Hydrogen in a hard sphere with a cubic field and a magnetic field

In atomic units and without spin, H = ½(p + A)² − 1/r − 20(x⁴ + y⁴ + z⁴ − 3x²y² − 3y²z² − 3z²x²), with A = 5(−y, x, 0), in the continuum ball r < 1, with ψ = 0 at its wall. Enclose E, the lowest level with L_z ≡ 1 mod 4 and even parity in z. Levels are counted within that sector.

Bounds are rounded outwards (lower ones and floors down, upper ones up). Gaps come from the printed numbers.

Split off U = −20(x⁴ + y⁴ + z⁴ − 3x²y² − 3y²z² − 3z²x²) + 12.5(x² + y²), which is at least −20 in the ball. The rest, including 5L_z, separates, and local energies bound its first levels:
level | orbital (m) | at least | with U = −20
1 | 4f (−3) | 7.89 | −12.11
2 | 2p (1) | 13.22 | −6.78
3 | 6h (−3) | 27.37 | 7.37
4 | 4f (1) | 27.89 | 7.89
5 | 8k (−7) | 31.62 | 11.62
6 | 3p (1) | 32.47 | 12.47
7 | 5f (−3) | 37.39 | 17.39
8 | 6h (1) | 47.37 | 27.37

Try f = r(1 − r)Y(1, 1), where Y(ℓ, m) are normalized spherical harmonics with Condon–Shortley signs.
  (x⁴ + y⁴ + z⁴ − 3x²y² − 3y²z² − 3z²x²)Y(1, 1) = r⁴[−(√14/21)Y(3, 1) − (√210/63)Y(3, −3) + (5√462/462)Y(5, 5) + (√55/33)Y(5, 1) + (√2310/1386)Y(5, −3)], and ⟨r⁴⟩ = 7/33.
  (x² + y²)Y(1, 1) = r²[(4/5)Y(1, 1) − (2√14/35)Y(3, 1)], and ⟨r²⟩ = 5/12.
With ⟨½p²⟩ = 21/2 and ⟨1/r⟩ = 7/4, E ≤ 10.5 − 1.75 + 5 + 25/6 ≤ 17.92, and the variance is 55.42. Temple's bound E ≥ ⟨H⟩ − variance/(ρ − ⟨H⟩) needs a floor ρ under level 2 but above ⟨H⟩, and −6.78 is too low.

To raise it, replace U by sU − 20(1 − s), so that every level rises with s. A floor ρ for one level then stays valid at larger s. There, each negative root of (H − ρ)v = μ(H − ρ)²v in a basis gives a floor ρ + 1/μ for one of the levels below (Lehmann). With 168 polynomials, and each s chosen beforehand from their Ritz values:
s | floor used | new floors, from level 1 | seconds, given the matrices
0.4 | 27.37 for level 8 | −2.22, 2.66, 16.94, 17.64, 21.80, 21.84, 27.07 | 0.01
0.55 | 27.07 for level 7 | 1.45, 6.20, 20.34, 21.42, 25.31, 25.61 | 0.009
0.65 | 25.31 for level 5 | 3.89, 8.55, 22.60, 23.93 | 0.009
1 | 22.60 for level 3 | 12.35, 16.79 | 0.009
With ρ = 16.79 as the floor for level 2, the single function f still gives nothing. Three orthogonal functions, each normalized, do better:
function | row of H | row of H² | coefficient
r(1 − r)Y(1, 1) | 17.917, 1.222, 0.364 | 376.42, 56.68, 56.08 | −3
r³(1 − r)Y(3, −3) | 1.222, 16.876, 13.273 | 56.68, 716.84, 1970.13 | 15
r³(1 − r)(r − 3/4)Y(3, −3) | 0.364, 13.273, 55.509 | 56.08, 1970.13, 7367.38 | −4
That mixture has ⟨H⟩ ≈ 3152.493/250 ≈ 12.610, ⟨H²⟩ ≈ 42383.98/250 ≈ 169.54 and variance 10.5, so 10.0 ≤ E ≤ 12.7.

Lehmann's lower bound is Temple's for the best mixture. Here it and Ritz's upper bound use polynomials in r, x, y and z that vanish at the wall, and Δ ≈ 4.44 is the distance to level 2.
degree | functions | Lehmann from 16.79 | Ritz | gap/Δ | seconds, given the matrices
2 | 1 | no bound | 17.92 | – | 0.004
3 | 2 | −46 | 17 | 14 | 0.005
4 | 5 | −16 | 16 | 7.2 | 0.003
5 | 8 | 10.6 | 12.6 | 0.45 | 0.003
6 | 14 | 11.4 | 12.5 | 0.25 | 0.005
8 | 30 | 12.23 | 12.41 | 0.041 | 0.006
10 | 55 | 12.3487 | 12.3573 | 0.0019 | 0.005
12 | 91 | 12.3524 | 12.3570 | 0.0010 | 0.006
15 | 168 | 12.356731 | 12.356745 | 3.2e-6 | 0.02
The first floor, −6.78, is below E itself.

The best function has ⟨x⁴ + y⁴ + z⁴ − 3x²y² − 3y²z² − 3z²x²⟩ ≈ 0.0590 (f has 0) and ⟨x² + y²⟩ ≈ 0.418 (f has 0.333), and its largest weights are 0.9565 on Y(3, −3), 0.0377 on Y(1, 1), 0.0038 on Y(7, −7), 8.3e-4 on Y(3, 1) and 7.7e-4 on Y(5, −3) (uncertified).

Scaling the applied fields:
factor | steps in s | level 2's floor before | after | lower | upper
0.1 | 1 | 19.39 | 21.09 | 8.7578 | 8.7579
0.3 | 1 | 12.39 | 18.08 | 10.0330 | 10.0332
0.7 | 2 | −1.61 | 14.84 | 13.1593 | 13.1594
1 | 4 | −6.78 | 16.79 | 12.3567 | 12.3568
At factor 1.3 no bound was found.